The best order of 6 unequal ions in a quartic well

6 classical particles move on the x axis: 4 of kind A (charge q = 1, trap energy 0.25x⁴), 1 of kind B (charge q = 4, trap energy x⁴) and 1 of kind C (charge q = 9, trap energy 2.25x⁴). A pair at distance r adds qq′/r. Find the order in the ground state, and enclose its energy E₀.

Bounds, including the cost of other orders, are rounded outwards (lower ones down, upper ones up), and the closest rival's energy down and its slack up. Percentages come from the printed bounds.

In a fixed order each pair energy is convex in x′ − x, so it lies above its tangent at trial positions, a constant force qq′/r². The particles then decouple. With G the net force on one from the others, minimizing qx⁴/4 − Gx gives E ≥ E_trial − Σ [qx⁴/4 − Gx + ¾(G⁴/q)^(1/3)] for that whole order. Take ABAAAC at −2.099, −1.369, −0.665, −0.229, 0.227, 1.301. For each later particle, a row gives the distance, the pair energy and the force on that particle.
A₁ | 0.73, 5.47945, 7.5061 | 1.434, 0.69735, 0.4863 | 1.87, 0.53476, 0.28597 | 2.326, 0.42992, 0.18483 | 3.4, 2.64706, 0.77855
B₂ | 0.704, 5.68182, 8.07076 | 1.14, 3.50877, 3.07787 | 1.596, 2.50627, 1.57034 | 2.67, 13.48315, 5.04987
A₃ | 0.436, 2.29358, 5.2605 | 0.892, 1.12108, 1.25681 | 1.966, 4.57782, 2.3285
A₄ | 0.456, 2.19298, 4.80917 | 1.53, 5.88235, 3.84468
A₅ | 1.074, 8.37989, 7.8025
particle | G | qx³ | slack
A₁ | −9.24175 | −9.24778 | 1.4×10⁻⁶
B₂ | −10.26274 | −10.26291 | 6.1×10⁻¹⁰
A₃ | −0.28875 | −0.29408 | 1.1×10⁻⁵
A₄ | −0.02951 | −0.01201 | 0.00077
A₅ | 0.01865 | 0.0117 | 0.00014
C₆ | 19.8041 | 19.81867 | 2.3×10⁻⁶
The rows' pair energies sum to 9.78854 + 25.18001 + 7.99248 + 8.07533 + 8.37989, and the trap adds 14.86151. The minimum for ABAAAC is therefore in [74.2768, 74.2778].

trial for ABAAAC | lower | upper | gap/E₀
equal spacing 0.7 from −2.25, matched to the equilibrium | 29 | 79 | 67%
equilibrium rounded to 0.1 | 68.3 | 74.5 | 8.3%
equilibrium rounded to 0.01 | 74.15 | 74.28 | 0.18%
equilibrium rounded to 0.001 | 74.27683 | 74.27776 | 0.0013%

The closest rival, AABAAC, taken at −2.15, −1.72, −1.04, −0.29, 0.19, 1.29, has the unbalanced forces 0.051, 0.09, 0.01, −0.032, −0.004, 0.108, so it can't go below its energy less its slack, 74.535 − 0.003 = 74.532. Certifying all 15 orders (up to reflection) at their equilibria, in interval arithmetic, took 0.02 s.
rank | order | spacings | E, at least
1 | ABAAAC | 0.73, 0.70, 0.44, 0.46, 1.07 | 74.27775
2 | AABAAC | 0.43, 0.68, 0.75, 0.48, 1.10 | 74.535
3 | ABAACA | 0.74, 0.74, 0.48, 1.13, 1.05 | 74.742
4 | BAAAAC | 0.68, 0.41, 0.41, 0.44, 1.05 | 74.777
5 | ACAAAB | 1.04, 1.10, 0.46, 0.43, 0.70 | 75.102
6 | AABACA | 0.44, 0.70, 0.82, 1.18, 1.05 | 75.192
7 | AAABAC | 0.41, 0.39, 0.68, 0.82, 1.15 | 75.236
8 | AAABCA | 0.42, 0.40, 0.70, 1.63, 1.06 | 76.22
9 | AAAABC | 0.41, 0.38, 0.39, 0.70, 1.57 | 76.26
10 | AACABA | 0.45, 0.99, 1.19, 0.81, 0.76 | 76.26
11 | AACAAB | 0.45, 0.99, 1.14, 0.47, 0.73 | 76.43
12 | AABCAA | 0.44, 0.71, 1.64, 1.00, 0.45 | 77.05
13 | AAACAB | 0.42, 0.41, 1.01, 1.16, 0.78 | 77.94
14 | AAACBA | 0.43, 0.42, 1.02, 1.59, 0.76 | 78.09
15 | AAAACB | 0.42, 0.40, 0.42, 1.06, 1.49 | 78.86
The first equilibrium's energy is at most 74.27776. So 74.27775 ≤ E₀ ≤ 74.27776, and the ground state is ABAAAC. Any inequivalent order costs at least 0.25 more, about 0.34% of E₀.